Weighted clusters for the spin-1/2 Heisenberg model on the frustrated bilayer triangular lattice, J = (1, 0.8, 0.5)

Spins 1/2 sit on the infinite frustrated bilayer triangular lattice. Its 2D cell has two sites (A1, A2), and A1(1,0) is A1 shifted by (1,0) cells. Each cell's 13 bonds form three symmetry classes:
class 1, J₁ = 1: A1–A1(1,0), A1–A1(0,1), A1–A1(1,−1), A2–A2(1,0), A2–A2(0,1), A2–A2(1,−1) (in a layer, making separate nets)
class 2, J₂ = 0.8: A1–A2 (rungs, making dimers)
class 3, J₃ = 0.5: A1–A2(1,0), A1–A2(−1,0), A1–A2(0,1), A1–A2(0,−1), A1–A2(1,−1), A1–A2(−1,1) (diagonals between the layers, making a connected net)
H = Σ J Sᵢ·Sⱼ counts each bond once, with ħ = 1. Bound the ground-state energy per site, e.

Bounds are rounded outwards (lower ones down, upper ones up), and a tiny safety margin can shift even round values. Gaps and percentages come from the printed numbers.

Let c₁, c₂, c₃ be the means of ⟨S·S⟩ over each class. Then e = 3c₁ + 0.4 c₂ + 1.5 c₃. Adding angular momenta shows 3c₁ ≥ −3/4 on a triangle (A1, A1(1,0), A1(0,1)), 4c₁ + 2c₂ + 4c₃ ≥ −3/2 on a 5-site simplex (A1, A2, A1(1,0), A2(1,0), A2(0,1)) and 8c₁ + 2c₂ + 8c₃ ≥ −3 on a complete multipartite graph of 1 + 1 + 1 + 1 + 3 sites (A1(1,0), A1(0,1), A2(1,0), A2(0,1), A1, A2, A1(1,1)). Multiplying by 0.5, 0.025 and 0.175 and summing gives e ≥ −0.9375.

Any state bounds e from above. These repeat a unit along the given cell vectors, perhaps with commuting or disjoint gates on top, so that interval arithmetic can evaluate them on the infinite lattice.
optimized unit | repeated by | e ≤
six unentangled spins | (1,1) (1,−2) | −0.4625 + 10⁻⁶
six spins with 39 commuting gates exp(−iθSᶻSᶻ), one a bond, in local axes | (1,1) (1,−2) | −0.5762
one 16-site and one 8-site cluster | (3,0) (2,−4) | −0.5361
one 12-site cluster joined by three 4-site gates | (3,−3) (1,1) | −0.5778

For Anderson's cluster bound, spread one cell's total couplings, 6 for c₁, 0.8 for c₂ and 3 for c₃, over the matching terms in a cluster, to make an operator W. Averaged over its symmetry copies, ⟨W⟩ = 2e in the ground state, so e ≥ λ/2 for its lowest eigenvalue λ. The weights can be tuned, and other terms added with weights that cancel over equivalent places, since neither changes that average. These are six of 50 clusters tried with tuned weights, each the best trade-off of bound and simplicity in its size range, except IV, picked as a weaker contrast:
I, a 5-site simplex: A1, A2, A1(1,0), A2(1,0), A2(0,1)
II, a tetrahedron with four of its 16 neighbours: A1, A2, A1(1,0), A2(1,0), A1(0,1), A2(0,1), A1(1,−1), A2(1,−1)
III, A1 with ten of its 13 neighbours: A1, A1(−1,0), A2, A2(−1,0), A1(0,−1), A1(−1,1), A2(0,−1), A2(−1,1), A1(1,0), A1(0,1), A1(1,−1)
IV, a 6-site simplex with six of its 18 neighbours: A1, A2, A1(1,0), A1(0,1), A2(1,0), A2(0,1), A1(1,1), A1(1,−1), A1(−1,1), A2(1,1), A2(1,−1), A2(−1,1)
V, A1 with twelve of its 13 neighbours: A1, A1(1,0), A1(−1,0), A1(0,1), A1(0,−1), A1(1,−1), A1(−1,1), A2(1,0), A2(−1,0), A2(0,1), A2(0,−1), A2(1,−1), A2(−1,1)
VI, A1 with its 13 neighbours and two further sites: A1, A1(−1,0), A2, A2(−1,0), A1(0,−1), A1(−1,1), A2(0,−1), A2(−1,1), A1(1,0), A1(0,1), A1(1,−1), A2(0,1), A2(1,−1), A2(1,0), A1(1,−2), A1(−1,2)

The table has certified lower bounds on e, with the number of free weights in brackets. The gap is from a row's best bound to the best trial state's energy, relative to that energy's magnitude, 0.5778.
cluster | sites | bonds by class | equal weights | tuned weights | added pair terms | added four-site terms | gap | seconds
I | 5 | 4+2+4 | −1.1521 | −1.0251 (3) | none free | −1.0251 (4) | 77% | <0.1
II | 8 | 10+4+10 | −1.1013 | −0.8350 (3) | none free | −0.8016 (12) | 39% | 0.3
III | 11 | 17+4+15 | −0.8951 | −0.7294 (19) | −0.7281 (27) | not run | 26% | 2
IV | 12 | 18+6+18 | −0.8023 | −0.7844 (3) | none free | −0.7843 (27) | 36% | 1
V | 13 | 18+6+18 | −1.0665 | −0.6948 (3) | −0.6943 (5) | −0.6881 (75) | 19% | 25
VI | 16 | 28+7+28 | −0.8257 | −0.6915 (17) | −0.6820 (30) | not run | 18% | 50
On VI, tuned weights close 54% of the gap from −0.8257 and added pair terms 3.8%. The 11 sites of III beat the 12 of IV by 0.0562.

Number the sites of V from 1 to 13. Each row's terms share its weight evenly.
for | terms | equal weight | mean in a ground state of that W | tuned weight
c₁ | 1–2, 1–3, 1–4, 1–5, 1–6, 1–7 | 2 | −0.134 | 4.49
c₁ | 2–4, 2–6, 3–5, 3–7, 4–7, 5–6 | 2 | −0.351 | 1.25
c₁ | 8–10, 8–12, 9–11, 9–13, 10–13, 11–12 | 2 | −0.423 | 0.26
c₂ | 2–8, 3–9, 4–10, 5–11, 6–12, 7–13 | 0.8 | 0.199 | 0.8
c₃ | 1–8, 1–9, 1–10, 1–11, 1–12, 1–13 | 1 | −0.033 | 2.02
c₃ | 2–10, 2–12, 3–11, 3–13, 4–8, 4–13, 5–9, 5–12, 6–8, 6–11, 7–9, 7–10 | 2 | −0.222 | 0.98
Equal weights let c₁ be −0.423 on 8–10 but −0.134 on the equivalent 1–2. Tuning gives these two terms the weights 0.043 and 0.75, and both means become −0.199 in a mixture of the tuned W's lowest states. For total Sᶻ = 1/2, 3/2, 5/2, 7/2, 9/2, W's lowest levels are −1.3897, −1.3897, −1.3897, −1.3812, −1.2982, and no other sector goes below the least of them. With these rounded weights, interval Cholesky factorization proves W ≥ −1.3898, so e ≥ −0.6949. The table's −0.6948 comes from a separate certificate, with the weights tuned to seven decimals.

That optimum still tells apart operators that the lattice makes equivalent. Added terms equalize the set below, the best of up to four tried, using one of the two further free weights.
added terms | mean beforehand | weight
S·S on 2–3, 4–5, 6–7 | −0.079 | 0.031
S·S on 8–9, 10–11, 12–13 | −0.132 | −0.031
The six earlier weights are now 4.507, 1.229, 0.264, 0.8, 2.013, 0.987. With this rounding, W ≥ −1.3886, so e ≥ −0.6943, a gain of 0.0006.

The best lower bound is the table's entry for VI with added pair terms, whose certificate isn't printed. So −0.6820 ≤ e ≤ −0.5778, which is 0.1153 to 0.2195 below the unentangled state's −0.4625. Diagonalizing 18 sites with periods (3,0) (0,3) gives an uncertified −0.6705.
uncertified mean | optimum of cluster VI | best trial state | difference × coefficient in e
c₁ | −0.1940 | −0.1657 | 0.0849
c₂ | 0.2038 | 0.2117 | 0.0032
c₃ | −0.1211 | −0.1102 | 0.0164
The last column adds up to 0.1045, which differs from cluster VI's gap of 0.1042 owing to rounding.

Retuning cluster V, without added terms, at other values of J₃ gives these bounds, beside its uncertified means:
J₃ | e ≥ | c₁ | c₂ | c₃
−0.1 | −0.8112 | −0.20 | −0.47 | 0.11
0.1 | −0.7498 | −0.20 | −0.45 | 0.10
0.3 | −0.6961 | −0.20 | −0.42 | 0.08
0.7 | −0.7757 | −0.19 | 0.24 | −0.15
0.9 | −0.8695 | −0.18 | 0.25 | −0.16
1.3 | −1.0794 | −0.15 | 0.24 | −0.18
Used as a trial state at another J₃, the original ground state has energy e + (3c₃)(J₃ − 0.5), which can't be below that row's bound. Since e ≤ −0.5778, J₃ = 1.3 gives c₃ ≥ (−1.0794 + 0.5778)/2.4 ≥ −0.209 and J₃ = −0.1 gives c₃ ≤ (−0.8112 + 0.5778)/(−1.8) ≤ 0.130.